# A lower bound for every wave function made of electron pairs in fixed orbitals: one Ge–C σ bond and three Ge–H σ bonds of methylgermane with its C–Ge bond stretched to 3.30 Å

Methylgermane (CH₆Ge, SMILES C[GeH3]), with its C–Ge bond stretched from 1.96 to 3.30 Å. Bond lengths in Å: Ge–H6, Ge–H7, Ge–H8 1.49. We keep 8 electrons in 8 localized RHF/def2-SVP orbitals, and freeze the other 36. Filled in the mean field: 1 = σ(Ge–H6), 2 = σ(Ge–H7), 3 = σ(Ge–H8), 4 = σ(C–Ge). Empty: 5 = σ*(C–Ge), 6 = σ*(Ge–H6), 7 = σ*(Ge–H7), 8 = σ*(Ge–H8). Only h_pp and the Coulomb and exchange integrals are kept, as no others matter below.

H = Σ h_pq E_pq + ½ Σ (pq|rs) (E_pq E_rs − δ_qr E_ps), where E_pq = a†_p↑ a_q↑ + a†_p↓ a_q↓. It is defined by these rounded integrals, in units of 5 millihartree, with h_pq = h_qp and (pq|rs) = (qp|rs) = (rs|pq). Any others are zero.
h11 = −524, h22 = −524, h33 = −524, h44 = −388, h55 = −379, h66 = −405, h77 = −405, h88 = −405
(11|11) = 115, (11|22) = 54, (11|33) = 54, (11|44) = 43, (11|55) = 47, (11|66) = 96, (11|77) = 58, (11|88) = 58, (22|22) = 115, (22|33) = 54, (22|44) = 43, (22|55) = 47, (22|66) = 58, (22|77) = 96, (22|88) = 58, (33|33) = 115, (33|44) = 43, (33|55) = 47, (33|66) = 58, (33|77) = 58, (33|88) = 96, (44|44) = 74, (44|55) = 71, (44|66) = 45, (44|77) = 45, (44|88) = 45, (55|55) = 73, (55|66) = 49, (55|77) = 49, (55|88) = 49, (66|66) = 90, (66|77) = 60, (66|88) = 60, (77|77) = 90, (77|88) = 60, (88|88) = 90
(12|12) = 1, (13|13) = 1, (14|14) = 1, (15|15) = 3, (16|16) = 22, (17|17) = 3, (18|18) = 3, (23|23) = 1, (24|24) = 1, (25|25) = 3, (26|26) = 3, (27|27) = 22, (28|28) = 3, (34|34) = 1, (35|35) = 3, (36|36) = 3, (37|37) = 3, (38|38) = 22, (45|45) = 26, (46|46) = 2, (47|47) = 2, (48|48) = 2, (56|56) = 3, (57|57) = 3, (58|58) = 3, (67|67) = 4, (68|68) = 4, (78|78) = 4

Proved bounds are rounded outwards, the gaps between them come from the printed numbers, and a number after “at most” is rounded up. Means, estimates and other approximate numbers below are rounded one at a time, so a list of them can miss its exact total in the last digit, and one that shows as zero may just be small.

Let E be the lowest energy of 8 electrons among states in which each of these orbitals is either empty or doubly occupied (seniority zero). They include perfect pairing, the antisymmetrized geminal power and pair coupled cluster in these orbitals, so a lower bound on E limits the expectation value of H in any of those wave functions.

## Pairs as hard-core bosons

Let b_p = a_p↓ a_p↑ and N_p = b_p†b_p, which is 0 or 1. The b of different orbitals commute, and b_p b_p† = 1 − N_p. On these states
H = Σ_p (2 h_pp + (pp|pp)) N_p + Σ_{p<q} (4 (pp|qq) − 2 K_pq) N_p N_q + Σ_{p<q} K_pq (b_p†b_q + b_q†b_p),
with K_pq = (pq|pq). Count departures from the mean-field state Φ by x_i = 1 − N_i for its filled orbitals and x_a = N_a for its empty ones. Then the first two sums are
D = −2349 + 335 x1 + 335 x2 + 335 x3 + 192 x4 + 93 x5 + 248 x6 + 248 x7 + 248 x8 + 214 x1x2 + 214 x1x3 + 170 x1x4 − 182 x1x5 − 340 x1x6 − 226 x1x7 − 226 x1x8 + 214 x2x3 + 170 x2x4 − 182 x2x5 − 226 x2x6 − 340 x2x7 − 226 x2x8 + 170 x3x4 − 182 x3x5 − 226 x3x6 − 226 x3x7 − 340 x3x8 − 232 x4x5 − 176 x4x6 − 176 x4x7 − 176 x4x8 + 190 x5x6 + 190 x5x7 + 190 x5x8 + 232 x6x7 + 232 x6x8 + 232 x7x8

## A trial state

Moving a pair from i to a raises D by some Δ. If that were the only excitation, it would have the amplitude −t, with t = K/(Δ/2 + √(Δ²/4 + K²)), and would lower the energy by K t. These are the main ones. Of the 16 excitations with a nonzero K, we keep only the ten with the largest t.

| i → a | K | Δ | t | K t |
| --- | --- | --- | --- | --- |
| 1 → 5 | 3 | 246 | 0.012 | 0.04 |
| 1 → 6 | 22 | 243 | 0.090 | 1.98 |
| 1 → 7 | 3 | 357 | 0.0084 | 0.03 |
| 1 → 8 | 3 | 357 | 0.0084 | 0.03 |
| 2 → 5 | 3 | 246 | 0.012 | 0.04 |
| 2 → 6 | 3 | 357 | 0.0084 | 0.03 |
| 2 → 7 | 22 | 243 | 0.090 | 1.98 |
| 3 → 5 | 3 | 246 | 0.012 | 0.04 |
| 3 → 8 | 22 | 243 | 0.090 | 1.98 |
| 4 → 5 | 26 | 53 | 0.4086 | 10.62 |

Tuning the amplitudes numerically for the lowest energy gives
ψ = exp(−0.01 b5†b1 − 0.09 b6†b1 − 0.01 b7†b1 − 0.01 b8†b1 − 0.01 b5†b2 − 0.01 b6†b2 − 0.09 b7†b2 − 0.01 b5†b3 − 0.09 b8†b3 − 0.41 b5†b4) Φ.
Summing exactly over its 45 configurations gives ⟨x⟩ ≈ (0.008, 0.008, 0.008, 0.144, 0.144, 0.008, 0.008, 0.008). D has the mean −2335.34 and the hops −30.30, both rounded up, so E ≤ −2365.64.

## A nearly linear bound on D

The squares will need a positive multiple of each x, so first get rid of most of D's products. They are large, but they are nearly those of the square of the total charge. With y_i = −x_i and y_a = x_a, the sum Σ y is zero, so we may subtract (Σ λ_p y_p)(Σ y). That takes λ_p + λ_q from the coefficient of each y_p y_q, and λ_p from that of x_p, as x² = x. If every y_p y_q had the same coefficient, taking each λ to be half of it would remove them all. In general we tune the λ numerically for the best final bound, together with the bounds on the products that remain. That tuning allows the square of any combination of the b, or of the b†, and not only the simpler squares in the next section. Tuning the λ, with general squares and nothing rounded, reaches a lower bound of about −2365.95 (computed, not proved). With
λ = (109, 109, 109, 61, 73, 117, 117, 117),
D = −2349 + 226 x1 + 226 x2 + 226 x3 + 131 x4 + 20 x5 + 131 x6 + 131 x7 + 131 x8 − 4 x1x2 − 4 x1x3 − 114 x1x6 − 4 x2x3 − 114 x2x7 − 114 x3x8 − 98 x4x5 + 2 x4x6 + 2 x4x7 + 2 x4x8 − 2 x6x7 − 2 x6x8 − 2 x7x8
Keep each positive product k_ia x_i x_a whose filled and empty orbitals are joined by a hop, and drop the other positive products. Bound each negative one by its own x, using x_p (1 − x_q) ≥ 0:
−4 x1x2 ≥ −4 x2, −4 x1x3 ≥ −4 x3, −114 x1x6 ≥ −114 x6, −4 x2x3 ≥ −4 x2, −114 x2x7 ≥ −114 x7, −114 x3x8 ≥ −114 x8, −98 x4x5 ≥ −98 x4, −2 x6x7 ≥ −2 x6, −2 x6x8 ≥ −2 x6, −2 x7x8 ≥ −2 x8
That leaves
D ≥ −2349 + 226 x1 + 218 x2 + 222 x3 + 33 x4 + 20 x5 + 13 x6 + 17 x7 + 15 x8 + 2 x4x6 + 2 x4x7 + 2 x4x8

## Squares that vanish to first order

To first order in its amplitudes, a state like ψ is annihilated by B_i = b_i† + Σ_a t_ia b_a† and by B_a = b_a + Σ_i t_ia b_i. Subtract Σ z_p B_p†B_p from H. Subtract the square of b_i†b_a + t_ia too, with the weight k_ia, which uses up a kept product and costs k_ia t_ia². That removes the hop between i and a exactly if t_ia = K_ia/(z_i + z_a + k_ia). The squares of the B also contain z_p x_p + r_p (1 − x_p), where r_p = Σ_q z_q t_pq², which we round up, and the r are what lowers the bound. A hop c between two filled or two empty orbitals becomes a square when |c| (x_p + x_q) is added, so that is taken from the x too. The z should be as large as all this allows. Subtracting μ Σ y trades the filled orbitals' coefficients against the empty ones'. The numerically tuned value μ = 6 leaves room for
z = (229, 221.1, 225.1, 39.8, 16.8, 0.8, 4.7, 2.7)
B1 = b1† + (3/245.8) b5† + (22/229.8) b6† + (3/233.7) b7† + (3/231.7) b8†
B2 = b2† + (3/237.9) b5† + (3/221.9) b6† + (22/225.8) b7† + (3/223.8) b8†
B3 = b3† + (3/241.9) b5† + (3/225.9) b6† + (3/229.8) b7† + (22/227.8) b8†
B4 = b4† + (26/56.6) b5† + (2/42.6) b6† + (2/46.5) b7† + (2/44.5) b8†
B5 = b5 + (3/245.8) b1 + (3/237.9) b2 + (3/241.9) b3 + (26/56.6) b4
B6 = b6 + (22/229.8) b1 + (3/221.9) b2 + (3/225.9) b3 + (2/42.6) b4
B7 = b7 + (3/233.7) b1 + (22/225.8) b2 + (3/229.8) b3 + (2/46.5) b4
B8 = b8 + (3/231.7) b1 + (3/223.8) b2 + (22/227.8) b3 + (2/44.5) b4

The squares' cross terms also change the hops between two filled or two empty orbitals, to c = K_pq − Σ_s z_s t_ps t_qs. The table below adds up their unrounded sizes for each orbital, and rounds up. The c are about
0.99 for 1–2, 0.99 for 1–3, 0.90 for 1–4, 0.99 for 2–3, 0.88 for 2–4, 0.89 for 3–4, 1.80 for 5–6, 1.87 for 5–7, 1.84 for 5–8, 3.31 for 6–7, 3.30 for 6–8, 3.31 for 7–8

| orbital | coefficient of x, with μ | z | r | sizes of its leftover hops | what is left |
| --- | --- | --- | --- | --- | --- |
| 1 | 232 | 229 | 0.012 | 2.89 | 0.122 |
| 2 | 224 | 221.1 | 0.048 | 2.86 | 0.088 |
| 3 | 228 | 225.1 | 0.029 | 2.87 | 0.059 |
| 4 | 39 | 39.8 | 3.561 | 2.67 | 0.091 |
| 5 | 14 | 16.8 | 8.503 | 5.51 | 0.193 |
| 6 | 7 | 0.8 | 2.267 | 8.42 | 0.047 |
| 7 | 11 | 4.7 | 2.249 | 8.5 | 0.049 |
| 8 | 9 | 2.7 | 2.259 | 8.46 | 0.099 |

No leftover is negative. The terms k t² add up to at most 0.013. Hence E ≥ −2349 − 0.012 − 0.048 − 0.029 − 3.561 − 8.503 − 2.267 − 2.249 − 2.259 − 0.013 = −2367.941.

The lower bound is at most 2.31 below the upper bound. Evaluating each nonnegative part in ψ shows where that slack lies.

| part | slack |
| --- | --- |
| the squares for the filled orbitals | 0.49 |
| the squares for the empty orbitals | 0.05 |
| the squares for the leftover hops | 1.51 |
| the squares of the b_i†b_a + t | 0.02 |
| the products that were dropped or bounded | 0.18 |
| the leftover terms in x, and rounding | 0.05 |
| rounding of the total and of the rows above | 0.01 |

## Putting the other hops to work

A hop K between two filled or two empty orbitals was paid for by the plain square of b_p + b_q or its adjoint, which doesn't vanish on ψ. Use the square of B_p + B_q instead. It pays for part of the main hops as well, and should win back up to about K Σ_s (t_ps + t_qs)².

| hop | K | estimated gain |
| --- | --- | --- |
| 1–2 | 1 | 0.03 |
| 1–3 | 1 | 0.03 |
| 1–4 | 1 | 0.25 |
| 2–3 | 1 | 0.03 |
| 2–4 | 1 | 0.25 |
| 3–4 | 1 | 0.25 |
| 5–6 | 3 | 0.81 |
| 5–7 | 3 | 0.80 |
| 5–8 | 3 | 0.80 |
| 6–7 | 4 | 0.13 |
| 6–8 | 4 | 0.13 |
| 7–8 | 4 | 0.13 |

Do this for 1–4, 2–4, 3–4, 5–6, 5–7, 5–8, 6–7, 6–8 and 7–8, and skip any hop whose estimate is under 5% of the largest. So subtract Σ Z_pq B_p†B_q, where the matrix Z has z on its diagonal and these K off it, and is positive definite. The amplitudes must now solve Σ_j Z_ij t_ja + Σ_b t_ib Z_ba + k_ia t_ia = K_ia, and r_p = Σ t_pq Z_qs t_sp. With μ = −12, take
z = (212.1, 204.1, 208.1, 26.2, 35.5, 25.5, 29.5, 27.5)
B1 = b1† + 0.009 b5† + 0.0921 b6† + 0.0106 b7† + 0.0107 b8†
B2 = b2† + 0.0093 b5† + 0.0111 b6† + 0.0936 b7† + 0.011 b8†
B3 = b3† + 0.0092 b5† + 0.0109 b6† + 0.0107 b7† + 0.0929 b8†
B4 = b4† + 0.4195 b5† + 0.0102 b6† + 0.0095 b7† + 0.0098 b8†
B5 = b5 + 0.009 b1 + 0.0093 b2 + 0.0092 b3 + 0.4195 b4
B6 = b6 + 0.0921 b1 + 0.0111 b2 + 0.0109 b3 + 0.0102 b4
B7 = b7 + 0.0106 b1 + 0.0936 b2 + 0.0107 b3 + 0.0095 b4
B8 = b8 + 0.0107 b1 + 0.011 b2 + 0.0929 b3 + 0.0098 b4

The squares' cross terms also change the hops between two filled or two empty orbitals, to c = K_pq − Z_pq − Σ t_ps Z_su t_uq. The table below adds up their unrounded sizes for each orbital, and rounds up. The c are about
0.89 for 1–2, 0.89 for 1–3, −0.32 for 1–4, 0.89 for 2–3, −0.33 for 2–4, −0.32 for 3–4, −0.38 for 5–6, −0.37 for 5–7, −0.38 for 5–8, −0.45 for 6–7, −0.45 for 6–8, −0.45 for 7–8

| orbital | coefficient of x, with μ | z | r | sizes of its leftover hops | what is left |
| --- | --- | --- | --- | --- | --- |
| 1 | 214 | 212.1 | 0.249 | 2.1 | 0.049 |
| 2 | 206 | 204.1 | 0.292 | 2.1 | 0.092 |
| 3 | 210 | 208.1 | 0.271 | 2.1 | 0.071 |
| 4 | 21 | 26.2 | 6.332 | 0.97 | 0.162 |
| 5 | 32 | 35.5 | 4.687 | 1.13 | 0.057 |
| 6 | 25 | 25.5 | 1.855 | 1.28 | 0.075 |
| 7 | 29 | 29.5 | 1.841 | 1.27 | 0.071 |
| 8 | 27 | 27.5 | 1.85 | 1.28 | 0.07 |

No leftover is negative. Rounding the amplitudes leaves hops between filled and empty orbitals whose sizes add up to at most 0.09. The terms k t² add up to at most 0.001. Hence E ≥ −2349 − 0.249 − 0.292 − 0.271 − 6.332 − 4.687 − 1.855 − 1.841 − 1.85 − 0.09 − 0.001 = −2366.468.

The lower bound is at most 0.83 below the upper bound. Evaluating each nonnegative part in ψ shows where that slack lies.

| part | slack |
| --- | --- |
| the squares for the filled orbitals | 0.09 |
| the squares for the empty orbitals | 0.03 |
| the squares for the leftover hops | 0.38 |
| the squares of the b_i†b_a + t | 0.01 |
| the products that were dropped or bounded | 0.18 |
| the leftover terms in x, and rounding | 0.13 |
| rounding of the total and of the rows above | 0.01 |

## Testing a natural-orbital functional

Piris's functional PNOF7 prescribes the means of x_p x_q and b_p†b_q directly, without a wave function. Pair the orbitals as 1–6, 2–7, 3–8 and 4–5, and let φ_p = √(⟨x_p⟩(1 − ⟨x_p⟩)). The two orbitals of a pair are excited together, with ⟨b_i†b_a⟩ = −φ_i. Orbitals of different pairs are excited independently, and yet have ⟨b_p†b_q⟩ = −φ_p φ_q. With ⟨x⟩ = 0.013, 0.013, 0.013 and 0.162 for the pairs, which is near its minimum, and 0 for any other orbital, its energy is about −2368.14. That is below the bound, so no paired state has these means, and some part of the proof must be negative for them.

| part | value for PNOF7 |
| --- | --- |
| the squares for the filled orbitals | −0.90 |
| the squares for the empty orbitals | −1.76 |
| the squares for the leftover hops | 0.61 |
| the squares of the b_i†b_a + t | 0.01 |
| the products that were dropped or bounded | 0.23 |
| the leftover terms in x, and rounding | 0.14 |

## Result

So, rounding outwards, −2366.47 ≤ E ≤ −2365.64 is proved for this Hamiltonian. The window is 0.83 wide (about 4.2 millihartree), against the 16.64 by which the upper bound lies below the mean-field determinant. Diagonalizing in floating point gives E ≈ −2365.71, which isn't part of the proof.

# The same method for one Ge–C σ bond and three Ge–H σ bonds of methylgermane with its C–Ge bond stretched to 4.80 Å

Methylgermane (CH₆Ge, SMILES C[GeH3]), with its C–Ge bond stretched from 1.96 to 4.80 Å. Bond lengths in Å: Ge–H6, Ge–H7, Ge–H8 1.49. We keep 8 electrons in 8 localized RHF/def2-SVP orbitals, and freeze the other 36. Filled in the mean field: 1 = σ(Ge–H6), 2 = σ(Ge–H7), 3 = σ(Ge–H8), 4 = σ(C–Ge). Empty: 5 = σ*(C–Ge), 6 = σ*(Ge–H6), 7 = σ*(Ge–H7), 8 = σ*(Ge–H8). Only h_pp and the Coulomb and exchange integrals are kept, as no others matter below.

H = Σ h_pq E_pq + ½ Σ (pq|rs) (E_pq E_rs − δ_qr E_ps), where E_pq = a†_p↑ a_q↑ + a†_p↓ a_q↓. It is defined by these rounded integrals, in units of 5 millihartree, with h_pq = h_qp and (pq|rs) = (qp|rs) = (rs|pq). Any others are zero.
h11 = −515, h22 = −515, h33 = −515, h44 = −337, h55 = −338, h66 = −395, h77 = −395, h88 = −395
(11|11) = 114, (11|22) = 53, (11|33) = 53, (11|44) = 39, (11|55) = 41, (11|66) = 96, (11|77) = 58, (11|88) = 58, (22|22) = 114, (22|33) = 53, (22|44) = 39, (22|55) = 41, (22|66) = 58, (22|77) = 96, (22|88) = 58, (33|33) = 114, (33|44) = 39, (33|55) = 41, (33|66) = 58, (33|77) = 58, (33|88) = 96, (44|44) = 59, (44|55) = 60, (44|66) = 41, (44|77) = 41, (44|88) = 41, (55|55) = 65, (55|66) = 42, (55|77) = 42, (55|88) = 42, (66|66) = 89, (66|77) = 60, (66|88) = 60, (77|77) = 89, (77|88) = 60, (88|88) = 89
(12|12) = 1, (13|13) = 1, (14|14) = 2, (15|15) = 3, (16|16) = 22, (17|17) = 3, (18|18) = 3, (23|23) = 1, (24|24) = 2, (25|25) = 3, (26|26) = 3, (27|27) = 22, (28|28) = 3, (34|34) = 2, (35|35) = 3, (36|36) = 3, (37|37) = 3, (38|38) = 22, (45|45) = 31, (46|46) = 3, (47|47) = 3, (48|48) = 3, (56|56) = 3, (57|57) = 3, (58|58) = 3, (67|67) = 4, (68|68) = 4, (78|78) = 4

Let E be the lowest energy of 8 electrons among states in which each of these orbitals is either empty or doubly occupied (seniority zero).

## Pairs as hard-core bosons

On these states
H = Σ_p (2 h_pp + (pp|pp)) N_p + Σ_{p<q} (4 (pp|qq) − 2 K_pq) N_p N_q + Σ_{p<q} K_pq (b_p†b_q + b_q†b_p),
with K_pq = (pq|pq). Count departures from the mean-field state Φ by x_i = 1 − N_i for its filled orbitals and x_a = N_a for its empty ones. Then the first two sums are
D = −2277 + 344 x1 + 344 x2 + 344 x3 + 159 x4 + 41 x5 + 249 x6 + 249 x7 + 249 x8 + 210 x1x2 + 210 x1x3 + 152 x1x4 − 158 x1x5 − 340 x1x6 − 226 x1x7 − 226 x1x8 + 210 x2x3 + 152 x2x4 − 158 x2x5 − 226 x2x6 − 340 x2x7 − 226 x2x8 + 152 x3x4 − 158 x3x5 − 226 x3x6 − 226 x3x7 − 340 x3x8 − 178 x4x5 − 158 x4x6 − 158 x4x7 − 158 x4x8 + 162 x5x6 + 162 x5x7 + 162 x5x8 + 232 x6x7 + 232 x6x8 + 232 x7x8

## A trial state

Of the 16 excitations with a nonzero K, we keep only the ten with the largest t.

| i → a | K | Δ | t | K t |
| --- | --- | --- | --- | --- |
| 1 → 5 | 3 | 227 | 0.013 | 0.04 |
| 1 → 6 | 22 | 253 | 0.0863 | 1.90 |
| 2 → 5 | 3 | 227 | 0.013 | 0.04 |
| 2 → 7 | 22 | 253 | 0.0863 | 1.90 |
| 3 → 5 | 3 | 227 | 0.013 | 0.04 |
| 3 → 8 | 22 | 253 | 0.0863 | 1.90 |
| 4 → 5 | 31 | 22 | 0.706 | 21.89 |
| 4 → 6 | 3 | 250 | 0.012 | 0.04 |
| 4 → 7 | 3 | 250 | 0.012 | 0.04 |
| 4 → 8 | 3 | 250 | 0.012 | 0.04 |

Tuning the amplitudes numerically for the lowest energy gives
ψ = exp(−0.01 b5†b1 − 0.09 b6†b1 − 0.01 b5†b2 − 0.09 b7†b2 − 0.01 b5†b3 − 0.09 b8†b3 − 0.71 b5†b4) Φ.
Summing exactly over its 28 configurations gives ⟨x⟩ ≈ (0.008, 0.008, 0.008, 0.335, 0.335, 0.008, 0.008, 0.008). D has the mean −2263.50 and the hops −41.10, both rounded up, so E ≤ −2304.60.

## A nearly linear bound on D

With y_i = −x_i and y_a = x_a, the sum Σ y is zero, so we may subtract (Σ λ_p y_p)(Σ y). Tuning the λ, with general squares and nothing rounded, reaches a lower bound of about −2305.08 (computed, not proved). With
λ = (110, 110, 110, 42, 48, 116, 116, 116),
D = −2277 + 234 x1 + 234 x2 + 234 x3 + 117 x4 − 7 x5 + 133 x6 + 133 x7 + 133 x8 − 10 x1x2 − 10 x1x3 − 114 x1x6 − 10 x2x3 − 114 x2x7 − 114 x3x8 − 88 x4x5 − 2 x5x6 − 2 x5x7 − 2 x5x8
Drop the positive products. Bound each negative one by its own x, using x_p (1 − x_q) ≥ 0:
−10 x1x2 ≥ −5 x1 − 5 x2, −10 x1x3 ≥ −5 x1 − 5 x3, −114 x1x6 ≥ −34 x1 − 80 x6, −10 x2x3 ≥ −5 x2 − 5 x3, −114 x2x7 ≥ −34 x2 − 80 x7, −114 x3x8 ≥ −34 x3 − 80 x8, −88 x4x5 ≥ −72 x4 − 16 x5, −2 x5x6 ≥ −2 x6, −2 x5x7 ≥ −2 x7, −2 x5x8 ≥ −2 x8
That leaves
D ≥ −2277 + 190 x1 + 190 x2 + 190 x3 + 45 x4 − 23 x5 + 51 x6 + 51 x7 + 51 x8

## Squares that vanish to first order

Subtract Σ z_p B_p†B_p from H. That removes the hop between i and a exactly if t_ia = K_ia/(z_i + z_a). The numerically tuned value μ = −35 leaves room for
z = (152.6, 152.6, 152.6, 18.6, 18.4, 78, 78, 78)
B1 = b1† + (3/171) b5† + (22/230.6) b6† + (3/230.6) b7† + (3/230.6) b8†
B2 = b2† + (3/171) b5† + (3/230.6) b6† + (22/230.6) b7† + (3/230.6) b8†
B3 = b3† + (3/171) b5† + (3/230.6) b6† + (3/230.6) b7† + (22/230.6) b8†
B4 = b4† + (31/37) b5† + (3/96.6) b6† + (3/96.6) b7† + (3/96.6) b8†
B5 = b5 + (3/171) b1 + (3/171) b2 + (3/171) b3 + (31/37) b4
B6 = b6 + (22/230.6) b1 + (3/230.6) b2 + (3/230.6) b3 + (3/96.6) b4
B7 = b7 + (3/230.6) b1 + (22/230.6) b2 + (3/230.6) b3 + (3/96.6) b4
B8 = b8 + (3/230.6) b1 + (3/230.6) b2 + (22/230.6) b3 + (3/96.6) b4

The squares' cross terms also change the hops between two filled or two empty orbitals, to c = K_pq − Σ_s z_s t_ps t_qs. The table below adds up their unrounded sizes for each orbital, and rounds up. The c are about
0.79 for 1–2, 0.79 for 1–3, 1.44 for 1–4, 0.79 for 2–3, 1.44 for 2–4, 1.44 for 3–4, 2.19 for 5–6, 2.19 for 5–7, 2.19 for 5–8, 3.58 for 6–7, 3.58 for 6–8, 3.58 for 7–8

| orbital | coefficient of x, with μ | z | r | sizes of its leftover hops | what is left |
| --- | --- | --- | --- | --- | --- |
| 1 | 155 | 152.6 | 0.743 | 3.02 | 0.123 |
| 2 | 155 | 152.6 | 0.743 | 3.02 | 0.123 |
| 3 | 155 | 152.6 | 0.743 | 3.02 | 0.123 |
| 4 | 10 | 18.6 | 13.142 | 4.31 | 0.232 |
| 5 | 12 | 18.4 | 13.198 | 6.58 | 0.218 |
| 6 | 86 | 78 | 1.459 | 9.35 | 0.109 |
| 7 | 86 | 78 | 1.459 | 9.35 | 0.109 |
| 8 | 86 | 78 | 1.459 | 9.35 | 0.109 |

No leftover is negative. Hence E ≥ −2277 − 0.743 − 0.743 − 0.743 − 13.142 − 13.198 − 1.459 − 1.459 − 1.459 = −2309.946.

The lower bound is at most 5.35 below the upper bound.

| part | slack |
| --- | --- |
| the squares for the filled orbitals | 0.44 |
| the squares for the empty orbitals | 0.46 |
| the squares for the leftover hops | 3.99 |
| the products that were dropped or bounded | 0.28 |
| the leftover terms in x, and rounding | 0.17 |
| rounding of the total and of the rows above | 0.01 |

## Putting the other hops to work

A hop K between two filled or two empty orbitals was paid for by the plain square of b_p + b_q or its adjoint, which doesn't vanish on ψ. Use the square of B_p + B_q instead.

| hop | K | estimated gain |
| --- | --- | --- |
| 1–2 | 1 | 0.03 |
| 1–3 | 1 | 0.03 |
| 1–4 | 2 | 1.50 |
| 2–3 | 1 | 0.03 |
| 2–4 | 2 | 1.50 |
| 3–4 | 2 | 1.50 |
| 5–6 | 3 | 2.31 |
| 5–7 | 3 | 2.31 |
| 5–8 | 3 | 2.31 |
| 6–7 | 4 | 0.11 |
| 6–8 | 4 | 0.11 |
| 7–8 | 4 | 0.11 |

Do this for 1–4, 2–4, 3–4, 5–6, 5–7 and 5–8, and skip any hop whose estimate is under 5% of the largest. So subtract Σ Z_pq B_p†B_q, where the matrix Z has z on its diagonal and these K off it, and is positive definite. The amplitudes must now solve Σ_j Z_ij t_ja + Σ_b t_ib Z_ba = K_ia, and r_p = Σ t_pq Z_qs t_sp. With μ = −34, take
z = (154.6, 154.6, 154.6, 21, 21.1, 78.7, 78.7, 78.7)
B1 = b1† + 0.0067 b5† + 0.0942 b6† + 0.0127 b7† + 0.0127 b8†
B2 = b2† + 0.0067 b5† + 0.0127 b6† + 0.0942 b7† + 0.0127 b8†
B3 = b3† + 0.0067 b5† + 0.0127 b6† + 0.0127 b7† + 0.0942 b8†
B4 = b4† + 0.7342 b5† + 0.0056 b6† + 0.0056 b7† + 0.0056 b8†
B5 = b5 + 0.0067 b1 + 0.0067 b2 + 0.0067 b3 + 0.7342 b4
B6 = b6 + 0.0942 b1 + 0.0127 b2 + 0.0127 b3 + 0.0056 b4
B7 = b7 + 0.0127 b1 + 0.0942 b2 + 0.0127 b3 + 0.0056 b4
B8 = b8 + 0.0127 b1 + 0.0127 b2 + 0.0942 b3 + 0.0056 b4

The squares' cross terms also change the hops between two filled or two empty orbitals, to c = K_pq − Z_pq − Σ t_ps Z_su t_uq. The table below adds up their unrounded sizes for each orbital, and rounds up. The c are about
0.79 for 1–2, 0.79 for 1–3, −0.42 for 1–4, 0.79 for 2–3, −0.42 for 2–4, −0.42 for 3–4, −0.39 for 5–6, −0.39 for 5–7, −0.39 for 5–8, 3.60 for 6–7, 3.60 for 6–8, 3.60 for 7–8

| orbital | coefficient of x, with μ | z | r | sizes of its leftover hops | what is left |
| --- | --- | --- | --- | --- | --- |
| 1 | 156 | 154.6 | 0.73 | 2.01 | 0.12 |
| 2 | 156 | 154.6 | 0.73 | 2.01 | 0.12 |
| 3 | 156 | 154.6 | 0.73 | 2.01 | 0.12 |
| 4 | 11 | 21 | 11.456 | 1.27 | 0.186 |
| 5 | 11 | 21.1 | 11.4 | 1.16 | 0.14 |
| 6 | 85 | 78.7 | 1.426 | 7.59 | 0.136 |
| 7 | 85 | 78.7 | 1.426 | 7.59 | 0.136 |
| 8 | 85 | 78.7 | 1.426 | 7.59 | 0.136 |

No leftover is negative. Rounding the amplitudes leaves hops between filled and empty orbitals whose sizes add up to at most 0.074. Hence E ≥ −2277 − 0.73 − 0.73 − 0.73 − 11.456 − 11.4 − 1.426 − 1.426 − 1.426 − 0.074 = −2306.398.

The lower bound is at most 1.80 below the upper bound.

| part | slack |
| --- | --- |
| the squares for the filled orbitals | 0.17 |
| the squares for the empty orbitals | 0.10 |
| the squares for the leftover hops | 1.03 |
| the products that were dropped or bounded | 0.28 |
| the leftover terms in x, and rounding | 0.20 |
| rounding of the total and of the rows above | 0.02 |

## Testing a natural-orbital functional

Piris's functional PNOF7 prescribes the means of x_p x_q and b_p†b_q directly, without a wave function. Pair the orbitals as 1–6, 2–7, 3–8 and 4–5, and let φ_p = √(⟨x_p⟩(1 − ⟨x_p⟩)). With ⟨x⟩ = 0.013, 0.013, 0.013 and 0.35 for the pairs, which is near its minimum, and 0 for any other orbital, its energy is about −2308.40. That is below the bound, so no paired state has these means, and some part of the proof must be negative for them.

| part | value for PNOF7 |
| --- | --- |
| the squares for the filled orbitals | −1.68 |
| the squares for the empty orbitals | −2.12 |
| the squares for the leftover hops | 1.14 |
| the products that were dropped or bounded | 0.44 |
| the leftover terms in x, and rounding | 0.21 |
| rounding of the total and of the rows above | 0.01 |

## Result

So, rounding outwards, −2306.40 ≤ E ≤ −2304.60 is proved for this Hamiltonian. The window is 1.80 wide (about 9.0 millihartree), against the 27.6 by which the upper bound lies below the mean-field determinant. Diagonalizing in floating point gives E ≈ −2304.74, which isn't part of the proof.